Casimir bounds for Cr₁₀ as a 10-site fragment of the body-centred cubic lattice

All 10 sites are Cr³⁺ (s = 3/2). H = Σ J Sᵢ·Sⱼ over 13 bonds (model values, cm⁻¹):
J = 8 on 1–3, 2–4, 2–5, 3–4, 3–5, 4–6, 5–6, 5–7, 6–8, 6–9, 7–8, 7–9, 8–10
Bound E₀, the lowest of its 1,048,576 energies, by splitting H into solvable pieces.

Bounds are rounded outwards (lower ones down, upper ones up). Gaps, the slack and its shares come from the printed numbers.

If H is a sum of pieces, E₀ is at least the sum of their lowest eigenvalues. S(A) sums the spins on the sites A, so S(A)² = Σ s(s+1) + 2Σ Sᵢ·Sⱼ. Two such spins of sizes a and b, coupled to c (written a ⊗ b → c), have S(A)·S(B) = [c(c+1) − a(a+1) − b(b+1)]/2. Images are under (1 10)(2 9)(3 8)(4 7)(5 6).

Minimizing each bond, E₀ ≥ −13×8×(3/2)×(3/2 + 1) = −390. That would need S₅·S(2,3,6,7) = −4×3.75 = −15, below its minimum −10.5.

A star is a site with some of its neighbours. A linear program shares the couplings among stars:
  8 S₃·S(1,4,5) ≥ −8×(3/2)×(9/2 + 1) = −66; likewise S₈·S(6,7,10)
  4 S₅·S(2,6,7) ≥ −4×(3/2)×(9/2 + 1) = −33; likewise S₆·S(4,5,9)
  4 S₂·S(4,5) ≥ −4×(3/2)×(3 + 1) = −24; likewise S₉·S(6,7)
  4 S₄·S(2,6) ≥ −4×(3/2)×(3 + 1) = −24; likewise S₇·S(5,9)
Pairs in several pieces get their full J: 2×4 = 8 on 2–4, 2–5, 4–6, 5–6 (and pairs equivalent by symmetry). So E₀ ≥ −2×66 − 2×33 − 2×24 − 2×24 = −294. Bicliques such as S(4,5)·S(2,3,6) gain nothing.

Any state's mean energy bounds E₀ from above. A collinear state with 2, 3, 6, 7, 10 down satisfies every bond and gives −13×18 = −234. In a coupled state Sᵢ acts as gᵢS(A) (projection theorem), with g = 1 at first. Joining A to B adds the energy K times the product S(A)·S(B), where K = Σ J gᵢgⱼ over the bonds between them:
  Align S(1,4,5) to 9/2: g = 1/3.
  Align S(2,3) to 3: g = 1/2.
  Align S(6,7,10) to 9/2: g = 1/3.
  Align S(8,9) to 3: g = 1/2.
  S(6,7,10) with S(8,9), 9/2 ⊗ 3 → 3/2: product (3.75 − 24.75 − 12)/2 = −16.5, K = 5×8×(1/3)×(1/2) = 20/3, energy −110; g scales by (24.75 − 16.5)/3.75 = 11/5 and −6/5.
  S(2,3) with S(6…10), 3 ⊗ 3/2 → 9/2: product (24.75 − 12 − 3.75)/2 = 4.5, K = 0, energy 0; g scales by (12 + 4.5)/24.75 = 2/3 and 1/3.
  S(1,4,5) with S(2,3,6…10), 9/2 ⊗ 9/2 → 0: product (0 − 24.75 − 24.75)/2 = −24.75, K = 5×8×(1/3)×(1/3) + 3×8×(11/45)×(1/3) = 6.4, energy −158.4.
So E₀ ≤ −110 − 158.4 = −268.4, with S = 0.

method | certified E₀ | relative gap to −277.74
13 bonds | ≥ −390.00 | 40%
+ 40 stars | ≥ −294.00 | 5.9%
+ 8 bicliques | ≥ −294.00 | 5.9%
+ mixtures of S(A)², S(B)², S(A)·S(B) (0.4 s) | ≥ −294.00 | 5.9%
SDP, ⟨O†O⟩ ≥ 0 for O linear in the spins (25 moments, <0.1 s) | ≥ −390.01 | 40%
SDP, O quadratic (560 moments, 0.4 s) | ≥ −278.42 | 0.24%
collinear | ≤ −234.00 | 16%
coupled | ≤ −268.40 | 3.4%
matrix-product state (80 multiplets kept, S = 0, 0.9 s) | ≤ −277.74 | 0

Uncertified ⟨Sᵢ·Sⱼ⟩, averaged over images, in the matrix-product state (coupled state in brackets): −3.03 (−2.75) on 1–3, −2.88 (−2.75) on 2–4, −2.71 (−2.75) on 2–5, −2.55 (−2.75) on 3–4, −2.44 (−2.75) on 3–5, −2.50 (−2.02) on 4–6, −2.49 (−2.02) on 5–6. The last split's slack, −277.74 + 294 = 16.26, divides among its pieces by how far their means in that state (from unrounded correlations) exceed their minima:
piece | mean | minimum | share with images
4 S₄·S(2,6) | −21.54 | −24 | 30%
4 S₅·S(2,6,7) | −30.8 | −33 | 27%
8 S₃·S(1,4,5) | −64.16 | −66 | 23%
4 S₂·S(4,5) | −22.36 | −24 | 20%